Inner projections for two electrons in a one-dimensional trap

Two electrons in ℝ have H = ½(p₁² + p₂² + r₁² + r₂²) + V in oscillator units, with V = 5/r at distance r. In effective atomic units that is ω = 1/25. E is the third level with odd relative parity (a triplet) and an unexcited centre of mass.

Bounds are rounded outwards (lower ones down, upper ones up). Gaps come from the printed numbers.

Write the state as f(r) times the free r exp(−r²/4). On f, H = 2 + K + V, and means ⟨…⟩ have the weight r² exp(−r²/2). Here Krᵏ = k rᵏ − k(k + 1) rᵏ⁻², so Kr = −2/r + r, Kr² = −6 + 2r², Kr³ = −12r + 3r³, Kr⁴ = −20r² + 4r⁴ and Kr⁵ = −30r³ + 5r⁵. Its levels are 0, 2, 4, 6, 8, 10, … ⟨Krᵏ⟩ = 0 and ⟨r⟩ = μ = 2√(2/π) ≈ 1.595769 give ⟨r⁻¹⟩ = (1/2)μ, ⟨r²⟩ = 3, ⟨r³⟩ = 4μ, ⟨r⁴⟩ = 15, ⟨r⁵⟩ = 24μ, ⟨r⁶⟩ = 105, ⟨r⁷⟩ = 192μ, ⟨r⁸⟩ = 945, ⟨r⁹⟩ = 1920μ, ⟨r¹⁰⟩ = 10395 and ⟨r¹¹⟩ = 23040μ.

Schwarz's inequality gives V ≥ |g⟩⟨g|/⟨g²/V⟩ for any g. Choosing g = (K − ε)f makes this weaker repulsion solvable: it lifts as many of K's levels above ε as the quadratic form G = ⟨fg⟩ + ⟨g²/V⟩ has negative directions. Try f = 1 − (2/3)r² + (1/15)r⁴, with Kf = 4 − (8/3)r² + (4/15)r⁴ and 1/V = r/5:
⟨f²⟩ = ⟨1 − (4/3)r² + (26/45)r⁴ − (4/45)r⁶ + (1/225)r⁸⟩ = 1 − 4 + 26/3 − 28/3 + 21/5 = 8/15
⟨rf²⟩ = ⟨r − (4/3)r³ + (26/45)r⁵ − (4/45)r⁷ + (1/225)r⁹⟩ = μ − (16/3)μ + (208/15)μ − (256/15)μ + (128/15)μ = μ.
So G ≈ 0.31915(ε − 4)² − 0.53333(ε − 4), negative from 4.000 to 5.671. Hence E − 2 ≥ 5.671.

At ε = 6.529, two of four levels must be lifted:
f = 1 − 0.1009r + 0.1642r² − 1.033r³ + 0.5521r⁴ − 0.07614r⁵
g ≈ 0.2018/r − 7.5142 + 12.9539r − 11.7857r² + 5.92966r³ − 1.39626r⁴ + 0.116418r⁵ (used unrounded)
⟨fg⟩ ≈ −0.4297
⟨g²/V⟩ ≈ 0.2884;
f = 1 + 17r − 13.65r² + 15.47r³ − 10.11r⁴ + 1.822r⁵
g = −34/r + 75.371 − 279.633r + 264.02085r² − 109.25363r³ + 25.56819r⁴ − 2.785838r⁵
⟨fg⟩ ≈ −598.0142
⟨g²/V⟩ ≈ 597.9840.
G ≈ [[−0.1413, 0.00189], [0.00189, −0.0302]] is negative definite, so E − 2 ≥ 6.529. Bazley's projection on 3, 4, 8, 16 and 32 of K's eigenfunctions gives 6.000, 6.522, 6.5275, 6.5324 and 6.5347.

Building f from the first n of 1, r, r², …, with Rayleigh–Ritz in the same, encloses E − 2. Gaps are relative to V's shift of this level, about 2.54.
n | lower | upper | gap | time
6 | 6.5299 | 6.5400 | 0.40% | 20 ms
8 | 6.536735578 | 6.536735615 | 1.5×10⁻⁶% | 40 ms
So 8.536735578 ≤ E ≤ 8.536735615.